Two qubits with Heisenberg exchange, and two modes with transverse and anisotropic coupling

With Pauli matrices X, Y, Z and untruncated oscillators a and b, in units of a's quantum,
H = Z₁ + Z₂ + 0.5(X₁X₂ + Y₁Y₂ + Z₁Z₂) + a†a + 1.5b†b + 0.6(X₁ − X₂)(a + a†) + [(0.5(X₁ + X₂) − 0.25i(Y₁ + Y₂))b† + h.c.].
Bound the ground energy E from below, by sums of squares and by constraints on the ground state's moments.

Bounds are rounded outwards (lower ones down, upper ones up). Gaps and percentages come from the printed numbers, unless stated otherwise.

H is real and commutes with Z₁Z₂(−1)^(a†a + b†b) and the relabelling (2 → 1, 1 → 2, a → −a). A Ritz state with up to 12 quanta gives E ≤ −2.49556153, which is S ≈ 0.996 below the uncoupled level at −1.500. Dropping the squares A†A with A = 0.6(X₁ − X₂) + a and 1.5A†A with A = (1/3)(X₁ + X₂) − (1/6)i(Y₁ + Y₂) + b leaves −341/300 + (5/6)(Z₁ + Z₂) + (133/150)X₁X₂ + (5/12)Y₁Y₂ + 0.5Z₁Z₂, so E ≥ −2.9400, a gap of 0.45 S.

Any other squares A†A may be dropped too, if what remains acts on the qubits alone. Letting A combine a, a†, b, b† and qubit operators of the same symmetry gives −2.5691, closing 83% of that gap. Further terms in A, the best pair first, with the runners-up in brackets:
Z₁Z₂a and Z₁Z₂a†: −2.5112, 96% closed (in their place, the pair with Y₁Y₂a would reach about −2.5191 and that with X₁X₂a −2.5630).

Pruned and rounded, such a certificate is H = R + Σ Qᵢⱼvᵢ†vⱼ, with Q positive semidefinite and given by its lower triangle:
v = (X₁ − X₂, i(Y₁ − Y₂), X₁Z₂ − Z₁X₂, i(Y₁Z₂ − Z₁Y₂), a, a†, Z₁Z₂a, Z₁Z₂a†),
Q = [0.223; −0.11, 0.121; 0.07, −0.104, 0.121; −0.122, 0.07, −0.11, 0.223; 0.262, −0.045, −0.045, −0.038, 0.479; 0.038, −0.045, 0.045, −0.038, 0, 0.021; −0.038, −0.045, −0.045, 0.262, 0.02, 0, 0.479; −0.038, 0.045, −0.045, 0.038, 0, −0.02, 0, 0.021].
v = (X₁ + X₂, i(Y₁ + Y₂), b),
Q = [0.226; −0.107, 0.052; 0.5, −0.25, 1.5].
Expanding reproduces H's terms with oscillators, here up to adjoints and relabelling:
X₁a: 0.262 + 0.038 + 0.262 + 0.038 = 0.6
X₁b: 0.5
iY₁b: 0.25
a†a: 0.479 + 0.021 + 0.479 + 0.021 = 1
b†b: 1.5
iY₁a: 0.045 − 0.045 + 0.045 − 0.045 = 0
X₁Z₂a: −0.045 + 0.045 − 0.045 + 0.045 = 0
iY₁Z₂a: 0.038 − 0.038 + 0.038 − 0.038 = 0
Z₁Z₂a†a: 2·0.02 − 2·0.02 = 0
What remains is R = −1.974 + 0.066(Z₁ + Z₂) + 0.524X₁X₂ + 0.392Y₁Y₂ − 0.364Z₁Z₂, whose lowest eigenvalue gives E ≥ −2.526. This short version closes 93% of the first gap.

Allowing every A that is linear in the oscillators is the same as minimizing ⟨H⟩ over moments of degree 2 with all ⟨A†A⟩ ≥ 0, and gives −2.5106. An eigenstate also has ⟨[H, O]⟩ = 0, which that optimum violates. Of the most violated cases, these four gain most, with shares from unrounded bounds:
[H, X₁a] = −0.6 + 0.6X₁X₂ − X₁a + 2iY₁a + i(Y₁Z₂a − Z₁Y₂a) + 0.5(Z₁ab − Z₁b†a) has the mean 0.060. Imposed alone, it closes 22% of what is left.
[H, X₁Z₂a] = −0.6Z₂ + 0.6iX₁Y₂ + i(Y₁a − Y₂a) − X₁Z₂a + 2iY₁Z₂a + 1.2i(X₁Y₂a² + X₁Y₂a†a) − 0.5(X₁X₂ab − X₁X₂b†a − Z₁Z₂ab + Z₁Z₂b†a) − i(X₁Y₂ab + X₁Y₂b†a) has the mean −0.025. Imposed alone, it closes 2.2% of what is left.
[H, iY₁Z₂a] = −0.6(Y₁Y₂ + Z₁Z₂) + X₁a − X₂a + 2X₁Z₂a − iY₁Z₂a − 1.2(Y₁Y₂a² + Y₁Y₂a†a + Z₁Z₂a² + Z₁Z₂a†a) − 0.5i(Y₁X₂ab − Y₁X₂b†a) + Y₁Y₂ab + Y₁Y₂b†a − Z₁Z₂ab − Z₁Z₂b†a has the mean 0.060. Imposed alone, it closes under 1% of what is left.
[H, iY₁a] = −0.6Z₁ + 0.6iY₁X₂ + 2X₁a − iY₁a + X₁Z₂a − Z₁X₂a − 1.2(Z₁a² + Z₁a†a) − Z₁ab − Z₁b†a has the mean −0.025. Imposed alone, it closes under 1% of what is left.
A ground state has ⟨O†[H, O]⟩ ≥ 0 as well, since O cannot lower its energy. The cases that limit the fourth moments are
O = a²: ⟨1.2(X₁a†²a − X₂a†²a) + 2a†²a²⟩ ≤ 0.
O = ab: ⟨0.5(X₁a†b†a + X₂a†b†a) − 0.25i(Y₁a†b†a + Y₂a†b†a) + 0.6(X₁a†b†b − X₂a†b†b) + 2.5a†b†ab⟩ ≤ 0.
O = b²: ⟨X₁b†²b + X₂b†²b − 0.5i(Y₁b†²b + Y₂b†²b) + 3b†²b²⟩ ≤ 0.

In the table O runs over the products whose commutator fits the degree, and ⟨Oᵢ†[H, Oⱼ]⟩ is a positive matrix.
constraints | moments | lower bound | gap/S | time
degree 2: squares | 38 | −2.5106 | 0.015 | 10 ms
and [H, O] | 38 | −2.5020 | 0.0065 | 20 ms
and O†[H, O] | 38 | −2.5020 | 0.0065 | 40 ms
degree 4: squares alone | 157 | −2.5106 | 0.015 | 0.1 s
and O†[H, O] for O = a², ab, b² | 157 | −2.49630 | 7.4e-4 | 90 ms
and [H, O] | 157 | −2.49576 | 2.0e-4 | 0.1 s
and O†[H, O] | 157 | −2.49556181 | 2.8e-7 | 0.4 s
Squares of degree 4 alone gain nothing, as their quartic terms cannot cancel. The solver's residuals are bounded with the ground state's ‖aᵏψ‖ ≤ 1.2ᵏ and ‖bᵏψ‖ ≤ 1, which follow from taking those powers for O. Maximizing ⟨H⟩ under the last row's constraints gives E ≤ −2.4877 with no trial state.

With ⟨H⟩ held below the Ritz bound, the sixth row encloses these moments of the equal mixture of ground states:
moment | first row's optimum (uncertified) | proved
⟨Z₁⟩ | −0.245 | [−0.299, −0.295]
⟨X₁X₂⟩ | −0.898 | [−0.861, −0.858]
⟨Y₁Y₂⟩ | −0.410 | [−0.359, −0.355]
⟨Z₁Z₂⟩ | −0.308 | [−0.220, −0.213]
⟨X₁a⟩ | −0.967 | [−0.9468, −0.9461]
⟨X₁b⟩ | 0.002 | [0.0004, 0.0007]
⟨iY₁b⟩ | −0.004 | [−0.0019, −0.0016]
⟨a²⟩ | 1.160 | [1.1354, 1.1361]
⟨a†a⟩ | 1.109 | [1.085, 1.088]